Two strictly correlated dipoles in a row of two model atoms

On a continuous line, the density ρ is a sum of normalized peaks, with weights 1 for exp(−2|x|) and 1 for exp(−2|x − 3|). Pairs at distance d repel with w = 1/d³. V is the least mean repulsion of any plan, a joint distribution of the two positions with density ρ.

Bounds on the repulsion are rounded outwards (lower ones down, upper ones up). Gaps come from the printed numbers.

Let N(x) be the mean number to the left of x. For falling, convex w, Seidl's plan is optimal (Colombo, De Pascale and Di Marino): draw t uniformly from (0, 1), and put the dipoles where N(x) = t and t + 1. It keeps the count in every interval as steady as whole numbers allow. Here the dipoles' territories meet at x = 1.50.

To bound its energy, cut t into K equal slices. Since w is convex, a pair's mean repulsion in a slice is at least w at its mean distance (Jensen), and at most the chord of w there, drawn across all distances that the positions' ranges allow (w at the least, if they are unbounded). For K = 5, with the chords from unrounded positions:
t | ranges of the positions | mean positions | repulsion ≥ | ≤
0 to 0.2 | −∞ to −0.46, 1.50 to 2.55 | −0.96, 2.16 | 0.0329 | 0.1330
0.2 to 0.4 | −0.46 to −0.11, 2.55 to 2.89 | −0.266, 2.739 | 0.0368 | 0.0399
0.4 to 0.6 | −0.11 to 0.11, 2.89 to 3.11 | −0.001, 3.001 | 0.0369 | 0.0382
0.6 to 0.8 | 0.11 to 0.45, 3.11 to 3.46 | 0.261, 3.266 | 0.0368 | 0.0399
0.8 to 1 | 0.45 to 1.50, 3.46 to ∞ | 0.84, 3.96 | 0.0329 | 0.1330

Averaging over the slices, with the last upper bound standing for V in gap/V:
K | V ≥ | V ≤ | gap/V | time
1 | 0.0352 | no bound | – | <0.01 s
2 | 0.0352 | 0.2956 | 730% | <0.01 s
5 | 0.03526 | 0.07680 | 116% | 0.01 s
20 | 0.0355 | 0.0388 | 9.3% | 0.03 s
100 | 0.035629 | 0.035850 | 0.62% | 0.1 s
500 | 0.0356494 | 0.0356676 | 0.051% | 0.8 s

The dual certificate is the Kantorovich potential u, whose slope at x is the leftward force from the other dipole when one is at x. With u(−∞) = 0, uncertified and from unrounded positions:
x | ρ | N(x) | the other | u′ | u
−1.5 | 0.050 | 0.025 | 1.7 | 0.0272 | 0.0340
−1 | 0.14 | 0.068 | 2.1 | 0.0343 | 0.0496
−0.5 | 0.37 | 0.184 | 2.5 | 0.0365 | 0.0674
0 | 1.0 | 0.501 | 3.0 | 0.0369 | 0.0858
0.5 | 0.37 | 0.819 | 3.5 | 0.0365 | 0.1042
1 | 0.15 | 0.941 | 4.1 | 0.0336 | 0.1220
2 | 0.15 | 1.059 | −1.1 | −0.0336 | 0.1220
2.5 | 0.37 | 1.181 | −0.5 | −0.0365 | 0.1042
3 | 1.0 | 1.499 | 0.0 | −0.0369 | 0.0858
3.5 | 0.37 | 1.816 | 0.5 | −0.0365 | 0.0674
4 | 0.14 | 1.932 | 0.9 | −0.0343 | 0.0496
4.5 | 0.050 | 1.975 | 1.3 | −0.0272 | 0.0340

Moving the peaks, with their shapes fixed (K = 200):
centres | V ≥ | V ≤
0, 1.5 | 0.21679 | 0.21701
0, 2.25 | 0.07915 | 0.07927
0, 4.5 | 0.010905 | 0.010944
0, 6 | 0.004624 | 0.004652